An expectation value from energy bounds for a sech-type well in two-dimensional hyperbolic space

(a) A particle in two-dimensional hyperbolic space of curvature −1 has H = −∇² + V with V = −12 sech⁴r (ħ²/2m = 1), where r is the distance from a fixed point. E₀ is its lowest energy. Enclose ⟨sech⁴r⟩₀, the average in the eigenstate of energy E₀.
(b) As in (a), with V = −36 sech⁴r.

Bounds are rounded outwards (lower ones down, upper ones up). Gaps and percentages come from the rounded numbers as printed.

(a) The ground state has no node, so work among radial states. Here ∇²ψ = ψ″ + ψ′ coth r, with weight sinh r. Put y = sech²r ∈ (0, 1], so that y′ = −2y tanh r, tanh²r = 1 − y and V = −12y².

If H + λO ≥ e, then E₀ + λ⟨O⟩₀ ≥ e. With an upper bound on E₀, each sign of λ bounds ⟨O⟩₀ from one side. Here O = y². Take ψ = (1 + 3y/2)φ with φ = (sech r)^(5/2), so that ψ′/φ = (−5/2 − 27y/4) tanh r. Averaging over the normalized φ², ⟨yⁿ⁺¹⟩/⟨yⁿ⟩ = (n + 2)/(n + 3), so ⟨y⟩ = 2/3, ⟨y²⟩ = 1/2, ⟨y³⟩ = 2/5 and ⟨y⁴⟩ = 1/3. Then
  norm = ⟨1 + 3y + 9y²/4⟩ = 1 + 2 + 9/8 = 33/8
  kinetic = ⟨25/4 + 55y/2 + 189y²/16 − 729y³/16⟩ = 25/4 + 55/3 + 189/32 − 729/40 = 5887/480
  potential = ⟨−12y² − 36y³ − 27y⁴⟩ = −6 − 72/5 − 9 = −147/5
and E₀ ≤ (5887/480 − 147/5)/(33/8) = −1645/396 < −4.154. That decimal is used below.

For real W(r), integrating ‖ψ′ + Wψ‖² by parts gives H = A†A + U, with A = d/dr + W and U = V + div W − W², where div W = W′ + W coth r. As A†A ≥ 0, H ≥ inf U, and a number lies under U if the difference can be written with no negative term.

With λ = 1, V becomes −11y². For W = (49/20 + 32y/25) tanh r,
  div W = 49/20 + 117y/100 + 96y²/25 and W² = 2401/400 + 539y/2000 − 2896y²/625 − 1024y³/625
  U = −1421/400 + 1801y/2000 − 1579y²/625 + 1024y³/625
  U + 903/250 = (1024/625)y(y − 4/5)² + (297/3125)(y − 3/4)² + (151/25000 − 1379y/250000) ≥ 0
so H + O ≥ −903/250 = −3.612. Hence ⟨O⟩₀ ≥ (−903/250 + 4.154) = 271/500 = 0.542.

With λ = −1, V becomes −13y². For W = (137/50 + 7y/5) tanh r,
  div W = 137/50 + 67y/50 + 21y²/5 and W² = 18769/2500 + 411y/2500 − 714y²/125 − 49y³/25
  U = −11919/2500 + 2939y/2500 − 386y²/125 + 49y³/25
  U + 24/5 = (y − 4/5)²(71/2000 + 49y/25) + (1/80)(y − 22/25)² ≥ 0
so H − O ≥ −24/5 = −4.8. Hence ⟨O⟩₀ ≤ (−24/5 + 4.154)/(−1) = 323/500 = 0.646.

So 0.542 ≤ ⟨sech⁴r⟩₀ ≤ 0.646, a gap of 38% of the observable's standard deviation (0.271). Numerically (uncertified) ⟨sech⁴r⟩₀ ≈ 0.5948. On the same scale the lower bound misses it by 19%, and the upper by 19%.

(b) Put y = sech²r ∈ (0, 1], so that y′ = −2y tanh r, tanh²r = 1 − y and V = −36y².

Take ψ = (1 + y/2)φ with φ = (sech r)^(13/2), so that ψ′/φ = (−13/2 − 17y/4) tanh r. Averaging over the normalized φ², ⟨yⁿ⁺¹⟩/⟨yⁿ⟩ = (n + 6)/(n + 7), so ⟨y⟩ = 6/7, ⟨y²⟩ = 3/4, ⟨y³⟩ = 2/3 and ⟨y⁴⟩ = 3/5. Then
  norm = ⟨1 + y + y²/4⟩ = 1 + 6/7 + 3/16 = 229/112
  kinetic = ⟨169/4 + 13y − 595y²/16 − 289y³/16⟩ = 169/4 + 78/7 − 1785/64 − 289/24 = 18091/1344
  potential = ⟨−36y² − 36y³ − 9y⁴⟩ = −27 − 24 − 27/5 = −282/5
and E₀ ≤ (18091/1344 − 282/5)/(229/112) < −21.000. That decimal is used below.

With λ = 5, V becomes −31y². For W = (14/3 + 9y/4) tanh r,
  div W = 14/3 + 29y/12 + 27y²/4 and W² = 196/9 − 7y/9 − 255y²/16 − 81y³/16
  U = −154/9 + 115y/36 − 133y²/16 + 81y³/16
  U + 173/10 = 17/90 + 115y/36 − 133y²/16 + 81y³/16 = (81/16)y(y − 17/20)² + (47/160)(y − 3/4)² + (109/4608 − 1301y/57600) ≥ 0
so H + 5O ≥ −173/10 = −17.3. Hence ⟨O⟩₀ ≥ (−173/10 + 21)/5 = 37/50 = 0.74.

With λ = −5, V becomes −41y². For W = (11/2 + 31y/12) tanh r,
  div W = 11/2 + 35y/12 + 31y²/4 and W² = 121/4 − 11y/6 − 3131y²/144 − 961y³/144
  U = −99/4 + 19y/4 − 1657y²/144 + 961y³/144
  U + 1247/50 = 19/100 + 19y/4 − 1657y²/144 + 961y³/144 = (961/144)y(y − 7/8)² + (1 − y)(1729/9216 − 11y/64) + 551/230400 ≥ 0
so H − 5O ≥ −1247/50 = −24.94. Hence ⟨O⟩₀ ≤ (−1247/50 + 21)/(−5) = 197/250 = 0.788.

So 0.740 ≤ ⟨sech⁴r⟩₀ ≤ 0.788, a gap of 25% of the observable's standard deviation (0.189). Numerically (uncertified) ⟨sech⁴r⟩₀ ≈ 0.7647. On the same scale the lower bound misses it by 13%, and the upper by 12%.